The lowest S° level of four bosons on a centre of charge 4, by projecting the repulsion

Four identical spinless bosons of unit mass and charge −1 move around a fixed charge Z = 4. In the continuum and in atomic units, H = Σᵢ(pᵢ²/2 − 4/rᵢ) + Σᵢ<ⱼ 1/rᵢⱼ. The sector S° has L = 0 and odd parity, with multiplets at E₁ ≤ E₂ ≤ …. Enclose E₁.

Bounds and ranges are rounded outwards (lower ends down, upper ends up), with the blocks' levels rounded down. The shares kept and each step's gap come from the printed numbers.

Without repulsion the orbitals lie at −8/n², and S° begins with 1s2p3p4p and 1s2p3d4d at −11.389. So E₁ ≥ −11.389. As Z → ∞ the lowest level becomes 93.3% 1s2p3p4p and 6.7% 1s2p3d4d. The hydrogenic Slater integrals of 1s2p3p4p, in units of Z, are F⁰ = 59/243, G¹ = 112/2187 for 1s2p; F⁰ = 1783/16384, G¹ = 891/65536 for 1s3p; F⁰ = 120149/1953125, G¹ = 270144/48828125 for 1s4p; F⁰ = 36697/390625, F² = 2022/78125, G⁰ = 96768/9765625, G² = 110592/9765625 for 2p3p; F⁰ = 1457/26244, F² = 65/6561, G⁰ = 560/177147, G² = 2128/531441 for 2p4p; F⁰ = 0.04749, F² = 0.01645, G⁰ = 0.004428, G² = 0.005304 for 3p4p.

For a projector P on pair functions, Cauchy–Schwarz gives 1/r₁₂ ≥ P(P r₁₂ P)⁻¹P (Bazley). With a single function this replaces ⟨1/r₁₂⟩ by 1/⟨r₁₂⟩. At Z = 4 the six pairs of 1s2p3p4p S° are:
pair | number | ⟨1/r₁₂⟩ | ⟨r₁₂⟩ | share kept
1s2p P° | 1 | F⁰ + G¹/3 = 1.039 | 1.277 | 75%
1s3p P° | 1 | F⁰ + G¹/3 = 0.4534 | 3.146 | 70%
1s4p P° | 1 | F⁰ + G¹/3 = 0.2534 | 5.763 | 68%
2p3p Pᵉ | 1 | F⁰ − F²/5 − G⁰ + G²/5 = 0.3245 | 3.447 | 89%
2p4p Pᵉ | 1 | F⁰ − F²/5 − G⁰ + G²/5 = 0.2047 | 5.926 | 82%
3p4p Pᵉ | 1 | F⁰ − F²/5 − G⁰ + G²/5 = 0.1633 | 6.709 | 91%
Summed over pairs, that keeps 1.88 of a repulsion of 2.44. With 1s2p3d4d mixed in, the first-order repulsion is 0.60801Z = 2.43.

Let P cover all pairs from 1s, 2p–4p, 3d–4d, so that a boson outside this set feels no repulsion. Lower all omitted orbitals of each l to the first of them, written for instance ≥4f (Fox). This comparison Hamiltonian splits into blocks. The inner block, with all four in the set, has 26 states, starting at −9.385. The others have infinitely degenerate levels. Here are the lowest few, one for each symmetry of the core, which is named by its largest component:
1s2p P° + ≥4f, ≥4f: −9.190 − 8/16 − 8/16 ≥ −10.190
1s2p3p Pᵉ + ≥5p: −9.479 − 8/25 ≥ −9.799
1s2p3d D° + ≥5d: −9.439 − 8/25 ≥ −9.759
1s + ≥4f, ≥4f, ≥4f: −8.000 − 8/16 − 8/16 − 8/16 ≥ −9.500
The first undercuts −9.385, so E₁ ≥ −10.190.

Next we add hydrogenic shells or compact orbitals r^(l+j) exp(−3.2r), j = 0, 1, …, whose one-boson levels are also replaced by lower bounds. Compact (1,1) means one s and one p in all. At each step E₁ lies above the lesser of the two block columns, and below full CI in the same orbitals, all verified in interval arithmetic. Gaps are relative to 1.945, the best CI energy's rise above −11.389, and times leave out the integrals and the other moves.
step | added | states | inner block's lowest level | lowest other block | CI | gap | seconds | other moves tried, and their gaps
1 | 1s, 2p–4p, 3d–4d | 26 | −9.385 | P° + ≥4f, ≥4f at −10.190 | −9.050 | 59% | 0.1 | –
2 | 5p–6p, 5d–6d, 4f–5f, 5g | 1014 | −9.535 | Pᵉ + ≥7p at −9.637 | −9.414 | 11% | 0.3 | –
3 | 7p–8p, 7d, 6f, 6g, 6h | 5002 | −9.533 | Pᵉ + ≥9p at −9.571 | −9.417 | 7.9% | 7.3 | compact (1,1): 8.4%
4 | compact (1,1) | 6174 | −9.496 | Pᵉ + ≥9p at −9.534 | −9.437 | 5.0% | 15 | 9p–10p, 8d: 6.1%
5 | compact (2,2,1) | 9490 | −9.464 | Pᵉ + ≥9p at −9.502 | −9.443 | 3.0% | 13 | 9p–10p, 8d: 3.2%
6 | 9p–10p, 8d–9d | 18903 | −9.464 | Pᵉ + ≥11p at −9.470 | −9.444 | 1.3% | 26 | –
7 | compact (3,3,2,1) | 31565 | −9.458 | Pᵉ + ≥11p at −9.464 | −9.444 | 1.0% | 52 | 11p: 1.0%
8 | 11p | 35437 | −9.458 | Pᵉ + ≥12p at −9.453 | −9.444 | 0.72% | 25 | compact (5,4,3,2): 0.77%
Step 2 moves the limiting block's ≥4f to ≥6f for two bosons, worth 8(1/16 − 1/36 + 1/16 − 1/36) = 0.556, and the bound, now set by Pᵉ + ≥7p, gains 0.553. Step 3 moves the limiting block's ≥7p to ≥9p, worth 8(1/49 − 1/81) = 0.0645, and the bound, now set by Pᵉ + ≥9p, gains 0.066. Thus −9.458 ≤ E₁ ≤ −9.444, from step 8.

These diagnostics are uncertified, and use unrounded values. The last CI state's repulsion of 1.46 comes mainly from the pair symmetries below. The fourth column is the share that the projection misses in each step's own CI state. The last is how far the lowest inner level, whichever state that then is, falls if this symmetry's repulsion is dropped.
symmetry | pairs | repulsion | missed at steps 1–8 | fall
P° | 2.87 | 1.07 | 9.5%, 8.3%, 8.1%, 3.3%, 1.5%, 1.5%, 0.99%, 0.99% | 1.31
Pᵉ | 2.87 | 0.346 | 11%, 0.42%, 0.39%, 0.33%, 0.17%, 0.16%, 0.068%, 0.068% | 0.444
D | 0.13 | 0.0220 | 14%, 0.87%, 0.85%, 0.76%, 0.23%, 0.23%, 0.056%, 0.056% | 0.399
D° | 0.13 | 0.0196 | 8.7%, 0.47%, 0.43%, 0.40%, 0.32%, 0.31%, 0.19%, 0.19% | 0.314
In all 0.011 is missed, 97% of it in P° pairs, against a last gap of 0.014. Traces aside, the CI state (in brackets, the inner block's) has 1.000 (1.000) s, 2.874 (2.883) p and 0.126 (0.118) d bosons, and in unscreened orbitals it includes 29% (31%) 1s2p3p5p, 23% (23%) 1s2p4p5p, 13% (14%) 1s2p3p6p and 11% (10%) 1s2p4p6p.

Only a core of unnatural parity couples with a free boson to S°. The S° continuum starts at the lowest Pᵉ level of three bosons, which a separate calculation puts in [−9.386, −9.385]. So E₁ is bound by 0.058 to 0.073. With the inner block's next level in place of its lowest, the best step gives only E₂ ≥ −9.453, which proves no gap above E₁.

Beyond first order, Δ = E₁ + (205/288)Z² − 0.60801Z lies in [−0.502, −0.487]. Projection and CI at other charges give:
Z = 6 (1s, 2p–6p, 3d–6d, 4f–5f, 5g + 25 compact): E₁ in [−22.481, −22.467], Δ in [−0.505, −0.490]
Z = 10 (1s, 2p–6p, 3d–6d, 4f + 25 compact): E₁ in [−65.626, −65.591], Δ in [−0.526, −0.490]